A one-dimensional mixture of two Bose gases and three Fermi gases with contact repulsion

Spinless particles fill an infinite line, with ħ = 1, total density 1 and pair potentials λc δ(x − x′). We bound the ground-state energy per particle, E, at λ = 0.02, 0.1, 0.5 and 5.

Species | Density | Mass | c with A | c with B | c with C | c with D | c with E
A (boson) | 0.3 | 1 | 3 | 1 | 1 | 1 | 3
B (boson) | 0.3 | 1 | 1 | 4 | 2 | 1 | 0
C (fermion) | 0.2 | 1 | 1 | 2 | – | 3 | 2
D (fermion) | 0.1 | 1 | 1 | 1 | 3 | – | 1
E (fermion) | 0.1 | 1 | 3 | 0 | 2 | 1 | –

Bounds on E and e(γ) are rounded outwards (lower ones down, upper ones up). Gaps come from the printed numbers.

A Lieb–Liniger gas of density n, inverse mass μ and coupling g has the energy density μn³e(γ)/2, with γ = g/(μn). Here e rises from γ at weak coupling to π²/3, and is enclosed from its integral equation, at the unrounded γ. The lowest state of any symmetry is bosonic, so this is a lower bound for any set of species that share μ and g. Split H into such pieces, where the μ's of those that hold a species add to at most its 1/mass, and the g's of those that hold a pair to at most its λc. The pieces' energies add to a lower bound. Like fermions never meet, so their coupling counts as ∞.

λ | Piece | n | μ | g | γ | e(γ) ≥ | Energy
0.02 | ACDE | 0.7 | 0.039 | 0.02 | 0.733 | 0.5007 | 0.00335
0.02 | BCD | 0.6 | 0.035 | 0.02 | 0.952 | 0.6156 | 0.00233
0.02 | AB | 0.6 | 0.62 | 0.02 | 0.0538 | 0.04866 | 0.00326
0.02 | AE | 0.4 | 0.11 | 0.02 | 0.455 | 0.3377 | 0.00119
0.02 | BC | 0.5 | 0.03 | 0.02 | 1.33 | 0.7923 | 0.00149
0.02 | CD | 0.3 | 0.011 | 0.02 | 6.06 | 1.926 | 0.00029
0.02 | CE | 0.3 | 0.011 | 0.02 | 6.06 | 1.926 | 0.00029
0.02 | B | 0.3 | 0.315 | 0.02 | 0.212 | 0.1732 | 0.00074
0.02 | C | 0.2 | 0.874 | ∞ | ∞ | 3.289 | 0.01150
0.02 | D | 0.1 | 0.915 | ∞ | ∞ | 3.289 | 0.00150
0.02 | E | 0.1 | 0.84 | ∞ | ∞ | 3.289 | 0.00138
So E ≥ 0.0273. Unused coupling: AE 0.02.
0.1 | ABCD | 0.9 | 0.25 | 0.1 | 0.444 | 0.3313 | 0.03019
0.1 | CDE | 0.4 | 0.094 | 0.1 | 2.66 | 1.258 | 0.00378
0.1 | AE | 0.4 | 0.75 | 0.2 | 0.667 | 0.4640 | 0.01114
0.1 | BC | 0.5 | 0.14 | 0.1 | 1.43 | 0.8327 | 0.00729
0.1 | CD | 0.3 | 0.055 | 0.1 | 6.06 | 1.926 | 0.00143
0.1 | CE | 0.3 | 0.055 | 0.1 | 6.06 | 1.926 | 0.00143
0.1 | B | 0.3 | 0.61 | 0.2 | 1.09 | 0.6837 | 0.00563
0.1 | C | 0.2 | 0.406 | ∞ | ∞ | 3.289 | 0.00534
0.1 | D | 0.1 | 0.601 | ∞ | ∞ | 3.289 | 0.00099
0.1 | E | 0.1 | 0.101 | ∞ | ∞ | 3.289 | 0.00017
So E ≥ 0.0673. Unused coupling: AE 0.1.
0.5 | ABCD | 0.9 | 0.41 | 0.5 | 1.36 | 0.8016 | 0.1198
0.5 | CDE | 0.4 | 0.22 | 0.5 | 5.68 | 1.874 | 0.0132
0.5 | AE | 0.4 | 0.586 | 1 | 4.27 | 1.637 | 0.0307
0.5 | BC | 0.5 | 0.23 | 0.5 | 4.35 | 1.653 | 0.0238
0.5 | CD | 0.3 | 0.065 | 0.5 | 25.6 | 2.833 | 0.0025
0.5 | CE | 0.3 | 0.069 | 0.5 | 24.2 | 2.809 | 0.0026
0.5 | B | 0.3 | 0.36 | 1 | 9.26 | 2.255 | 0.0110
0.5 | C | 0.2 | 0.006 | ∞ | ∞ | 3.289 | 0.0001
0.5 | D | 0.1 | 0.305 | ∞ | ∞ | 3.289 | 0.0005
0.5 | E | 0.1 | 0.125 | ∞ | ∞ | 3.289 | 0.0002
So E ≥ 0.204. Unused coupling: AE 0.5.
5 | ABCD | 0.9 | 1 | 5 | 5.56 | 1.8556 | 0.6764
5 | E | 0.1 | 1 | ∞ | ∞ | 3.2898 | 0.0016
So E ≥ 0.678. Unused coupling: AA 10, AE 15, BB 15, BC 5, CD 10, CE 10, DE 5.

From above, a group of species shares one Lieb–Liniger wavefunction, with μ averaged over its particles and g over its pairs. Groups that overlap are independent, and add the mean field λc n n′ for each two of their species. Separate domains divide the line; n is then the density inside one, and its energy is weighted by its share.

λ | Group | Domain (share) | n | μ | g | γ | e(γ) ≤ | Energy
0.02 | A | 1 (1) | 0.3 | 1 | 0.06 | 0.200 | 0.1647 | 0.00222
0.02 | B | 1 (1) | 0.3 | 1 | 0.08 | 0.267 | 0.2129 | 0.00287
0.02 | C | 1 (1) | 0.2 | 1 | ∞ | ∞ | 3.290 | 0.01316
0.02 | D | 1 (1) | 0.1 | 1 | ∞ | ∞ | 3.290 | 0.00165
0.02 | E | 1 (1) | 0.1 | 1 | ∞ | ∞ | 3.290 | 0.00165
Mean field adds 0.01060, so E ≤ 0.0322.
0.1 | A | 1 (1) | 0.3 | 1 | 0.3 | 1.00 | 0.6393 | 0.00863
0.1 | B | 1 (1) | 0.3 | 1 | 0.4 | 1.33 | 0.7925 | 0.01070
0.1 | C | 1 (1) | 0.2 | 1 | ∞ | ∞ | 3.290 | 0.01316
0.1 | D | 1 (1) | 0.1 | 1 | ∞ | ∞ | 3.290 | 0.00165
0.1 | E | 1 (1) | 0.1 | 1 | ∞ | ∞ | 3.290 | 0.00165
Mean field adds 0.05300, so E ≤ 0.0888.
0.5 | A | 1 (0.54) | 5/9 | 1 | 1.5 | 2.70 | 1.271 | 0.0588
0.5 | C | 1 (0.54) | 10/27 | 1 | ∞ | ∞ | 3.290 | 0.0451
0.5 | B | 2 (0.46) | 15/23 | 1 | 2 | 3.07 | 1.370 | 0.0874
0.5 | D | 2 (0.46) | 5/23 | 1 | ∞ | ∞ | 3.290 | 0.0078
0.5 | E | 2 (0.46) | 5/23 | 1 | ∞ | ∞ | 3.290 | 0.0078
Mean field adds 0.0990, so E ≤ 0.306.
5 | A | 1 (0.32) | 15/16 | 1 | 15 | 16.0 | 2.609 | 0.3440
5 | B | 2 (0.33) | 10/11 | 1 | 20 | 22.0 | 2.769 | 0.3433
5 | E | 2 (0.33) | 10/33 | 1 | ∞ | ∞ | 3.290 | 0.0151
5 | CD | 3 (0.35) | 6/7 | 1 | ∞ | ∞ | 3.290 | 0.3626
So E ≤ 1.065.

Method | λ = 0.02 | λ = 0.1 | λ = 0.5 | λ = 5
E ≥, pieces of one species (0.04 s per λ) | 0.0215 | 0.0357 | 0.067 | 0.099
E ≥, pieces of up to two species (0.1 s) | 0.0257 | 0.0597 | 0.161 | 0.331
E ≥, pieces of up to three species (0.3 s) | 0.0270 | 0.0664 | 0.197 | 0.550
E ≥, pieces of up to four species (0.3 s) | 0.0273 | 0.0673 | 0.204 | 0.678
E ≥, pieces of up to five species (0.3 s) | 0.0273 | 0.0673 | 0.204 | 0.678
E ≤, all independent | 0.0322 | 0.0888 | 0.333 | 2.750
E ≤, one group | 1.6450 | 1.6450 | 1.645 | 1.645
E ≤, all apart | 0.2223 | 0.3892 | 0.763 | 1.441
E ≤, best grouping | 0.0322 | 0.0888 | 0.306 | 1.065
best gap/upper bound | 15% | 24% | 33% | 36%